Bazley's bounds for two particles on a 3-sphere, with softened dipolar repulsion

Two spin-½ fermions on the surface of a 3-sphere in ℝ⁴ have H = −½(∇₁² + ∇₂²) + V, with V = 3/(1 + r³) along the chord r, for unit radius. E is the lowest level of symmetry ³Pᵉ, whose states are functions of r times x₁y₂ − x₂y₁.

Bounds are rounded outwards (lower ones down, upper ones up). Gaps come from the printed numbers.

Write the state as f(r) times the free state with orbital momenta 1 and 1. On f, H = 3 + K + V, and means ⟨…⟩ have the weight r⁴(4 − r²)^(3/2) on [0, 2]. Here Krᵏ = ¼k(k + 8) rᵏ − k(k + 3) rᵏ⁻², so Kr² = −10 + 5r² and Kr⁴ = −28r² + 12r⁴. ⟨Krᵏ⟩ = 0 and ⟨r⟩ = μ = (4096/945)/π ≈ 1.379680 give ⟨r²⟩ = 2, ⟨r³⟩ = (24/11)μ, ⟨r⁴⟩ = 14/3, ⟨r⁵⟩ = (768/143)μ, ⟨r⁶⟩ = 12, ⟨r⁷⟩ = (2048/143)μ, ⟨r⁸⟩ = 33, ⟨r⁹⟩ = (98304/2431)μ and ⟨r¹¹⟩ = (5505024/46189)μ.

K has eigenfunctions f₀ = 1, f₁ = 1 − (1/2)r² and f₂ = 1 − (6/5)r² + (3/10)r⁴, at 0, 5 and 12, and ⟨f₁²⟩ = ⟨1 − r² + (1/4)r⁴⟩ = 1 − 2 + 7/6 = 1/6 and ⟨f₂²⟩ = ⟨1 − (12/5)r² + (51/25)r⁴ − (18/25)r⁶ + (9/100)r⁸⟩ = 1 − 24/5 + 238/25 − 216/25 + 297/100 = 1/20. If P projects on the first n, Schwarz's inequality gives Bazley's V ≥ P(PV⁻¹P)⁻¹P. K plus this smaller operator is an n × n matrix with all other levels untouched, so its levels are lower bounds. V⁻¹ = (1 + r³)/3 needs
⟨f₀|1 + r³|f₀⟩ = ⟨1 + r³⟩ = 1 + (24/11)μ
⟨f₀|1 + r³|f₁⟩ = ⟨1 − (1/2)r² + r³ − (1/2)r⁵⟩ = 1 − 1 + (24/11)μ − (384/143)μ = −(72/143)μ
⟨f₁|1 + r³|f₁⟩ = ⟨1 − r² + r³ + (1/4)r⁴ − r⁵ + (1/4)r⁷⟩ = 1/6 + (56/143)μ
⟨f₀|1 + r³|f₂⟩ = ⟨1 − (6/5)r² + r³ + (3/10)r⁴ − (6/5)r⁵ + (3/10)r⁷⟩ = (24/715)μ
⟨f₁|1 + r³|f₂⟩ = ⟨1 − (17/10)r² + r³ + (9/10)r⁴ − (17/10)r⁵ − (3/20)r⁶ + (9/10)r⁷ − (3/20)r⁹⟩ = −(1512/12155)μ
⟨f₂|1 + r³|f₂⟩ = ⟨1 − (12/5)r² + r³ + (51/25)r⁴ − (12/5)r⁵ − (18/25)r⁶ + (51/25)r⁷ + (9/100)r⁸ − (18/25)r⁹ + (9/100)r¹¹⟩ = 1/20 + (504/4199)μ.
Normalized, V⁻¹ ≈ [[1.337, −0.5672, 0.06904], [−0.5672, 1.414, −0.6267], [0.06904, −0.6267, 1.437]], which is inverted before rounding.
n = 1 gives the level 3/(1 + (24/11)μ) ≈ 0.748 < 5, so E − 3 ≥ 0.748.
For n = 2, inverting and adding K gives [[0.9015, 0.3617], [0.3617, 5.8523]], with lowest eigenvalue 3.3769 − √(2.4754² + 0.3617²) ≈ 0.875 < 12, so E − 3 ≥ 0.875.
For n = 3, inverting and adding K gives [[0.9255, 0.4358, 0.1455], [0.4358, 6.0818, 0.4507], [0.1455, 0.4507, 12.8853]], with lowest eigenvalue 0.888 < 21, so E − 3 ≥ 0.887.

Rayleigh–Ritz in the same functions gives upper bounds. Here are the bounds on E − 3, with gaps relative to V's shift of this level, about 0.889.
n | lower | upper | gap
1 | 0.748 | 0.929 | 20%
2 | 0.875 | 0.891 | 1.8%
4 | 0.888747 | 0.888773 | 0.0029%
8 | 0.88877101 | 0.88877164 | 7.1×10⁻⁵%
16 | 0.88877163029 | 0.88877163035 | 6.7×10⁻⁹%
Altogether 3.88877163029 ≤ E ≤ 3.88877163035.